Delsarte–Yudin bounds for 30 particles on the sphere S³ with the soft-core repulsion 1/(1 + (r/1.5)³)

N = 30 classical particles lie on the unit sphere in ℝ⁴, and r is the chord between two. The energy E sums 1/(1 + (r/1.5)³) over all 435 pairs, and E₀ is its minimum. Particles may coincide.

Bounds, including those on the energy's second difference in N, are rounded outwards (lower ones down, upper ones up). Gaps and the slack on the trial come from the printed bounds.

Write 1/(1 + (r/1.5)³) as f(t), with t = x·y = 1 − r²/2. The zonal polynomials of S³ are P₁ = t, P₂ = (4t² − 1)/3, P₃ = 2t³ − t, P₄ = (16t⁴ − 12t² + 1)/5, P₅ = (16t⁵ − 16t³ + 3t)/3, … By the addition theorem, each structure factor S_k = 1 + (1/15) Σ_pairs P_k(t) is a sum of squares. For h = Σ c_k P_k,
E = 450 c₀ − 15 h(1) + Σ_pairs (f − h) + 15 Σ_(k≥1) c_k S_k,
so E₀ ≥ 450 c₀ − 15 h(1) if h ≤ f and c₁, c₂, … ≥ 0. Numerically f = 0.579 + 0.374 P₁ + 0.0954 P₂ − 0.00808 P₃ − 0.0200 P₄ − 0.0115 P₅ − 0.00473 P₆ + … The negative P₃ term rules out h = f.

Linear programs find h, and interval arithmetic proves h ≤ f. The dual optimum (uncertified) gives a particle w partners at each contact point t, and its first negative S_k shows the least degree worth trying next.
degree | t (w) with w ≥ 0.01 | f(t) | lower bound | next S_k ≤ −0.002 (k ≤ 20) | seconds
1 | −0.034 (29) | 0.532 | 231.16 | S₂ = −8.6 | 0.03
2 | −1 (0.09), −0.245 (23.9), 1 (5) | 0.297, 0.462, 1 | 240.805652 | – | 0.03

The best of 300 descents puts the particles on 5 sites, to within r = 0.02: 5 sites holding 6. Pairs of sites lie at t = −1/4 (×10). Its S_k start 0, 0, 11, 7.5, 1.9, 6.7. Its verified energy gives 240.805652 ≤ E₀ ≤ 240.805862. Random positions average 251.97, so the correlation energy (the amount that the upper bound saves) is 11.16. Relative to the correlation energy, the gap is 86% at degree 1 and 0.0019% at 2.

A short certificate is exactly
h = 0.568456 + 0.35165 P₁ + 0.07989 P₂,
with h ≤ f proved on 23 subintervals. It has h(1) = 0.999996 against f(1) = 1, so E₀ ≥ 240.805260. Its slack on the trial is 0.000602. From unrounded values, the S_k supply under 0.1% of that. The table shares out the rest, assigning the trial's pairs to the nearest local minimum of f − h.
t | P₁, P₂ | f | h | pairs | share of slack
−1 | −1, 1 | 0.296703 | 0.296696 | 0 | 0%
−0.245 | −0.245, −0.253 | 0.462066 | 0.462066 | 360 | 50.2%
1 | 1, 1 | 1.000000 | 0.999996 | 75 | 49.8%

The same h gives E₀ ≥ 0.284228N² − 0.499998N for every N.
N | lower | trial's sites × occupancy | upper
28 | 208.834 | 3×6 + 2×5 | 208.994
29 | 224.535 | 4×6 + 1×5 | 224.640
30 | 240.805260 | 5×6 | 240.805862
31 | 257.643 | 4×6 + 1×5 + 1×2 | 258.007
32 | 275.049 | 4×6 + 2×4 | 275.518
With the best bounds for 30, this puts E₀(31) − 2E₀(30) + E₀(29) between 0.56 and 1.04.

Must particles come close? If all pairs have r ≥ r₀, h ≤ f is only needed there, and degree 20 gives E ≥ 240.81388 for r₀ = 0.02. That exceeds the upper bound, so every ground state has a pair with r < 0.02.